Glauber dynamics of the Ising model with mixed couplings in a field on the square lattice with diagonals

Every site of the square lattice with diagonals (each site has 4 axial bonds and 4 diagonal bonds) has a spin + or −. A configuration's weight has a factor 4/5 per axial bond with equal spins, 4/3 per diagonal bond with equal spins and 2 per +. At rate 1 each site is redrawn given the rest. Bound the generator's least nonzero decay rate Δ, for all large periodic systems whose sides are multiples of 6 cells.

All bounds and ranges are rounded outwards (lower limits down, upper ones up). The percentage width comes from the printed bounds.

Dobrushin's bound. A one-site difference between two coupled copies heals at rate 1. It spreads to a neighbour no faster than its influence, the total variation by which it changes that neighbour's law. So Δ ≥ 1 − Σ influence. Throughout, outside neighbours are treated as independent, even if shared or adjacent, which only adds cases. A site's law, as one neighbour (the partner) changes, with one row for each value of its odds:
other neighbours | odds +:− without the partner | P(+) if the partner is +, − | influence (decimals rounded up)
axial bond (largest only):
axial +++, diagonal +++− | 2048:1125 | 8192/13817, 512/737 | 0.1019
axial +++, diagonal ++−− | 128:125 | 512/1137, 32/57 | 800/7201
axial +++, diagonal +−−− | 72:125 | 288/913, 18/43 | 0.1032
axial ++−, diagonal ++−− | 8:5 | 32/57, 2/3 | 2/19
axial ++−, diagonal +−−− | 9:10 | 18/43, 9/17 | 81/731
axial +−−, diagonal +−−− | 45:32 | 9/17, 225/353 | 648/6001
axial +−−, diagonal −−−− | 405:512 | 81/209, 2025/4073 | 0.1097
axial −−−, diagonal −−−− | 10125:8192 | 2025/4073, 50625/83393 | 0.1099
diagonal bond (largest only):
axial ++++, diagonal ++− | 2048:1875 | 8192/13817, 512/1137 | 0.1426
axial ++++, diagonal +−− | 384:625 | 512/1137, 288/913 | 0.1349
axial +++−, diagonal ++− | 128:75 | 512/737, 32/57 | 0.1334
axial +++−, diagonal +−− | 24:25 | 32/57, 18/43 | 350/2451
axial +++−, diagonal −−− | 27:50 | 18/43, 81/281 | 0.1304
axial ++−−, diagonal +−− | 3:2 | 2/3, 9/17 | 7/51
axial ++−−, diagonal −−− | 27:32 | 9/17, 81/209 | 504/3553
axial +−−−, diagonal −−− | 675:512 | 225/353, 2025/4073 | 0.1403
With the largest influences rounded up, 1 − (4·0.1111 + 4·0.1428) is about −0.016, so it fails.

Pairs. Minus the generator is a sum H of projectors hₓ = 1 − (conditional average over site x), which commute unless adjacent, so H² ≥ H + Σ{h,h′} over bonds. Also {h,h′} ≥ −c(h + h′), with c the two sites' maximal correlation given the rest. The largest distinct values:
bond | their odds without each other | joint weights | c²
axial | 128:125, 128:125 | [[16384,20000], [20000,15625]] | 0.01234
diagonal | 24:25, 24:25 | [[576,450], [450,625]] | 157500²/(1026·1075·1026·1075) = 0.02039
So the largest c on each bond equals the largest influence, and this gains nothing on Dobrushin.

Clusters. A semidefinite program shares the products in H² among the bonds and the connected sets of k sites, so that each set's Σb{h,h′} + Σah is ≥ 0 for every boundary. Then Δ ≥ 1 − Σa, summed over the sets that contain a site.
k | shapes | boundary cases | Δ ≥ (each a constant) | Δ ≥ (each a depends on the neighbours) | unknowns in the latter | seconds
2 | 2 | 420 | fails (≈ −0.016) | 0.101 | 80 | 0.2
3 | 4 | 15160 | fails (≈ −0.0012) | 0.125 | 512 | 41
Without the positive products of non-neighbours, k = 3 gives 0.121.

Upper bound. Δ ≤ ⟨H²⟩/⟨H⟩ for any test function. Take Σεₓuₓ, with u = 1, −1 on +, − and ε changing sign across axial bonds only. With dₓ = hₓuₓ, the ratio is 1 + 2Σ_bonds Re(ε*ε′)⟨dd′⟩/Σ_sites |ε|²⟨d²⟩. Each average lies between its extremes over all boundary conditions of a surrounding patch:
patch | ⟨d²⟩ | ⟨dd′⟩ axial | ⟨dd′⟩ diagonal | Δ ≤
14 sites (0.07 s) | 0.473 to 0.883 | 0.0484 to 0.0842 | −0.118 to −0.041 | 0.596
20 sites (0.9 s) | 0.565 to 0.872 | 0.0508 to 0.0774 | −0.113 to −0.047 | 0.552
Per cell, the last is 1 + (−4·0.0508 − 4·0.047)/(0.872). So 0.125 ≤ Δ ≤ 0.552, a width of 77% of the upper bound.